A donor with mass ratio 2 in a magnetic field of 3, m = −1: finding a lower bound with a short, complete proof

An electron moves at distance r from a charge 1 fixed at the origin, and at distance ρ from the z axis. Its mass is 2 along z and 1 across, so throughout, the z terms of ∇² and of products of gradients are divided by 2. A magnetic field of strength 3 is parallel to z. In the symmetric gauge, and with spin left out, it adds 3²/8 times the squared distance from the axis, and 3/2 times the angular momentum about it. E is the lowest level with angular momentum −1 about the z axis. In the crystal's effective atomic units
  H = −∇²/2 + V, with V = −1/r − 3/2 + 9ρ²/8.
A large variational calculation gives a computed E, which guides the searches but is not used in the proofs. The task is to prove a lower bound without a basis set, and to find an upper bound.

The configurations are 0 ≤ ρ ≤ r. The lowest state is unique and has no nodes beyond those that its symmetry forces, so it is χ times a function of r and ρ, where χ = x − iy. As ∇²χ = 0, ∇²(χf) = χΔf, where Δf = ∇²f + 2∇χ·∇f/χ. Then
  |∇r|² = 1/2 + ρ²/(2r²), |∇ρ|² = 1, ∇r·∇ρ = ρ/r, Δr = 4/r − ρ²/(2r³), Δρ = 3/ρ.

The local energy of φ = χ exp(−S) is
  W = Hφ/φ = V + ΔS/2 − |∇S|²/2.
For any state ψ of this form, integration by parts gives ⟨ψ|H − W|ψ⟩ = ∫|∇ψ − ψ∇φ/φ|²/2 ≥ 0, so E ≥ inf W (Barta's inequality). Here S must be finite inside the region. It may have cusps, but no kink across a surface, which would add a delta function to W. To be checked by hand, the proof must be short, so allow at most 15 terms in the numerator of W minus a constant, as one fraction in r and ρ. Limits are for ε → 0⁺. Proved bounds are rounded outwards, the window comes from the printed bounds, and its percentage is rounded up.

A beam search adds simple terms to S one at a time, within that limit, with constants sized from the variational calculation. At each step it keeps up to three forms of S, judged by their gap to the computed E and the length of the numerator, and in all it tries about 35. The steps below retrace the start of the winning form, and show in hindsight that all but the last fall short of the final bound. Each new term is compared with others that are picked afterwards, from those that do clearly worse, or from the best few of those that are too long for the search.

Start with S = αr, for which
  W = (2α − 1)/r − αρ²/(4r³) − α²/4 − 3/2 − α²ρ²/(4r²) + 9ρ²/8.
A search over simple configurations finds one that bounds inf W from above.
  At r = 1/ε, ρ = 0 (far away, along the axis), W tends to W₁ = −α²/4 − 3/2.
So inf W ≤ W₁ = −3/2 − α²/4. Whatever the coefficients, that is at most −1.5.

Some candidates for a term βf, with all the coefficients optimized (computed):
  f | terms in the numerator | best β | inf W
  r² | 8 | no gain (meaning under about 1% of what is left to gain)
  ρ² | 6 | 0.63 | 0.47
  ln(2 + ρ²) | 13 | 1.0 | 0.10
  ρ³/r² | 13 | no gain
  ln(2 + ρ) | 15 | 2.0 | −0.13
  ρ | 7 | 0.68 | −0.02
  r²ρ²/(1 + r²) | 29 | 0.56 | 0.47
  rρ²/(1 + r) | 20 | 0.74 | 0.60
The winning form has f = ρ², for which Δf = 8, so that S = αr + βρ².
The winning form has one more term, ρ⁴/r³, which raises inf W to about 0.59 (computed). But no short proof is found beyond this step, so stop here.
This step's optimum has α ≈ 0.571 and β ≈ 0.627. To leave room to round the coefficients, aim for E ≥ 0.44. The best bound proved along the way is E ≥ 0.58, with S = 4r/5 + 31ρ²/50 − 9ρ⁴/(50r³), but its proof is not short enough to check by hand.

Round the coefficients to fractions one at a time, optimizing the rest again. Repeat with larger denominators, and keep the shortest proof found. With S = 7r/12 + 5ρ²/8,
  ∂S/∂r = 7/12
  ∂S/∂ρ = 5ρ/4
  ΔS = 7/(3r) − 7ρ²/(24r³) + 5
Multiply W − 0.44 by D = 14400r³, which is positive, one part at a time:
  D(V − 0.44) = −14400r² − 27936r³ + 16200r³ρ²
  DΔS/2 = 16800r² − 2100ρ² + 36000r³
  D|∇S|²/2 = 1225r(r² + ρ²) + 10500r²ρ² + 11250r³ρ²
    = 1225r³ + 1225rρ² + 10500r²ρ² + 11250r³ρ²
  N = D(W − 0.44) = 2400r² − 2100ρ² + 6839r³ − 1225rρ² − 10500r²ρ² + 4950r³ρ²
W is lowest near r = 1.1, ρ = 1.1, so try simple squares, including some that are small there, along with factors that can't be negative in any configuration, and choose among them by linear programming:
  N = 3430rρ²(1 − r)² + 182rρ²(6 − 5r)²/3 + 7(300 + 977r)(r² − ρ²) + 300r² + 10r³ρ²/3
In the final forms, every term is a product of squares and of factors that are nonnegative in the allowed ranges, so W ≥ 0.44 everywhere, and E ≥ 0.44.

For an upper bound, try ψ = χP exp(−S), with S = αr and P a polynomial. With the parameters optimized (computed), a constant polynomial gives 0.964.
For one more term in it, eight candidates are tried. The best, and a few of those that do clearly worse, would give:
  rρ²: 0.869
  r²: 0.758
  ρ²: 0.846
Keep r².
The other seven are tried for the next term, and are listed in the same way:
  r: 0.756
  r³: 0.748
  rρ²: 0.723
Keep rρ².

Take S = 3r and P = 1 + 6r² − 2rρ². By the variational principle E ≤ ⟨WP² + |∇P|²/2⟩/⟨P²⟩, where ⟨X⟩ is the mean of X with weight |χ|² exp(−2S). Here
  W = V + ΔS/2 − |∇S|²/2 = 5/r − 3ρ²/(4r³) − 15/4 − 9ρ²/(4r²) + 9ρ²/8
  P² = 1 + 12r² − 4rρ² + 36r⁴ − 24r³ρ² + 4r²ρ⁴
  |∇P|²/2 = 36r² + 36ρ² − 60rρ² − 12ρ⁴/r + 8r²ρ² + ρ⁶/r² + 9ρ⁴
Averaged over directions with weight |χ|², ρ² → 4r²/5, ρ⁴ → 24r⁴/35 and ρ⁶ → 64r⁶/105. The radial integral has the weight r⁴, with r from 0 to ∞. Every integrand is then a polynomial times an exponential, and ∫rⁿ exp(−kr) = n!/kⁿ⁺¹.
With the exact means, ⟨P²⟩ = 235/9 and ⟨WP² + |∇P|²/2⟩ ≈ 18.92, which proves E ≤ 0.725.

Together, 0.44 ≤ E ≤ 0.725, a window of 0.285. The continuum for this symmetry starts at 1.5, so the state is bound, and the window is at most 37% of its binding energy.